Enclosing the natural occupation numbers of [CH₂CHCHCHO]⁻

C₄H₅O⁻ is the planar all-trans zigzag CH₂–CH–CH–CH–O, numbered 1 to 5 in that order. Its chain bonds lie in the yz plane at ±30° to +y, with the even atoms towards +z, and all its angles are 120°. It has C1–C2 = 1.38, C2–C3 = 1.43, C3–C4 = 1.41, C4–O5 = 1.26 and C–H = 1.09 Å. Ĥ is the Coulomb Hamiltonian of 6 π electrons (32 more are frozen) in 5 orbitals: π₁² π₂² π₃² of Hartree–Fock (RHF) in cc-pVDZ, and the 2 virtual π combinations closest to the STO-3G space. Its rounded integrals define a finite-basis problem, not the continuum one. Energies are in mEh, with totals counted from E(RHF) = −229.205 Eh. The Fock levels are π₁ −304 (44% on O5), π₂ −215 (38% on C2), π₃ −50 (42% on C3), π₄ 438 and π₅ 590 (32% on C3). Percentages are uncertified weights of orbitals on atoms and, below, of vectors in excitations i → a of the RHF determinant (only the largest are listed).

ψ is the lowest of 50 ¹A′ states (in Cs), and n₁ ≥ … ≥ n₅ are the eigenvalues of its spin-summed one-electron density matrix. Given sharp floors L under its energy and β under the next level, bound them from the energies E and occupations of trial states φ: the normalized Møller–Plesset wavefunctions through a given order. Bounds are rounded outwards. Widths are taken from the printed bounds; other table entries, intermediate steps and diagnostics use unrounded values.

As an exception, sums of occupations come from their rounded bounds. The margin (±) from Weyl's inequality is rounded up.

The second ¹A′ level (85% π₃ → π₄), rounded down, is β = 234. A verified Cholesky factorization of Ĥ − β plus a rank-one term proves that only ψ lies below it (this step needs the whole matrix, and is not timed below). A converged Temple bound gives L ≈ −38.5513. By Eckart, the angle between φ and ψ has sin²θ ≤ (E − L)/(β − L). Half of any orbital's occupation is a probability, sin²α, and no measurement separates two states by more than their angle, so α moves by at most θ. By min–max this holds for each n_k.

Order 2 lies 1.1799 above L, so θ ≤ arcsin √(1.1799/272.551) ≈ 0.06585. Its n₄ = 0.0403 has α = 0.1424, so ψ's lies between 2 sin²(0.1424 − θ) and 2 sin²(0.1424 + θ), in [0.011, 0.086]. Its n₃ = 1.9680 has α = 1.4440, so ψ's lies between 2 sin²(1.4440 − θ) and 2 sin²(1.4440 + θ), in [1.926, 1.993]. Weyl's inequality with the trace distance gives only n₄ = 0.0403 ± 0.132, which does not even prove it positive. The last column divides by the uncertified true n₄ = 0.0559.
φ | dimension | ms to find φ | E − L | θ ≤ | true θ (uncertified) | n₃ of φ | of ψ | n₄ of φ | of ψ | width/n₄
RHF | 1 | <0.1 | 38.6 | 0.386 | 0.22 | 2 | [1.717, 2] | 0 | [0, 0.283] | 5.1
order 1 | 28 | 0.2 | 5.80 | 0.147 | 0.095 | 1.9827 | [1.887, 2] | 0.0234 | [0, 0.128] | 2.3
order 2 | 50 | 0.2 | 1.18 | 0.0659 | 0.045 | 1.9680 | [1.926, 1.993] | 0.0403 | [0.011, 0.086] | 1.3
order 3 | 50 | 0.3 | 0.248 | 0.0302 | 0.021 | 1.9601 | [1.941, 1.976] | 0.0488 | [0.031, 0.070] | 0.70
order 4 | 50 | 0.3 | 0.0522 | 0.0139 | 0.0097 | 1.9562 | [1.947, 1.964] | 0.0528 | [0.044, 0.063] | 0.34
order 6 | 50 | 0.4 | 0.00244 | 0.00300 | 0.0022 | 1.9535 | [1.9517, 1.9554] | 0.0554 | [0.0534, 0.0574] | 0.072
order 8 | 50 | 0.4 | 0.000137 | 0.000709 | 0.00053 | 1.9530 | [1.95259, 1.95346] | 0.0558 | [0.05536, 0.05630] | 0.017

With order 8's θ ≤ 0.000709:
occupation | φ's natural orbital | in φ | α | in ψ
n₁ | 84% π₁ | 1.98180 | 1.47525 | [1.98152, 1.98207]
n₂ | 53% π₂ | 1.97638 | 1.46190 | [1.97607, 1.97669]
n₃ | 54% π₃ | 1.95302 | 1.41693 | [1.95259, 1.95346]
n₄ | 98% π₄ | 0.05583 | 0.16786 | [0.05536, 0.05630]
n₅ | 98% π₅ | 0.03298 | 0.12876 | [0.03261, 0.03334]

The weak occupations, from n₄ on, add up to [0.0879, 0.0897], while 6 less the others gives [0.0877, 0.0899]. Between 0.02 and 1.98, a common rule for choosing active orbitals, lie n₂ to n₅, and provably no others. Lowering L by 0.1 would widen n₄ to [0.043, 0.070], by 1 to [0.022, 0.103] and by 10 to [0, 0.245].

Varying C4–O5, with new orbitals, order 8 gives:
C4–O5 | E − L | β − L | θ ≤ | n₃ of φ | of ψ | n₄ of φ | of ψ
1.10 Å | 4.38×10⁻⁵ | 291 | 0.000388 | 1.9617 (π₃) | [1.96149, 1.96192] | 0.0472 (π₄) | [0.04695, 0.04744]
1.26 Å | 0.000137 | 273 | 0.000709 | 1.9530 (π₃) | [1.95259, 1.95346] | 0.0558 (π₄) | [0.05536, 0.05630]
1.40 Å | 0.000417 | 262 | 0.00127 | 1.9433 (π₃) | [1.9425, 1.9442] | 0.0633 (π₄) | [0.0624, 0.0642]
1.50 Å | 0.000726 | 261 | 0.00167 | 1.9354 (π₃) | [1.9341, 1.9366] | 0.0688 (π₄) | [0.0675, 0.0701]

So n₄ rises at each step from 1.10 Å to 1.50 Å.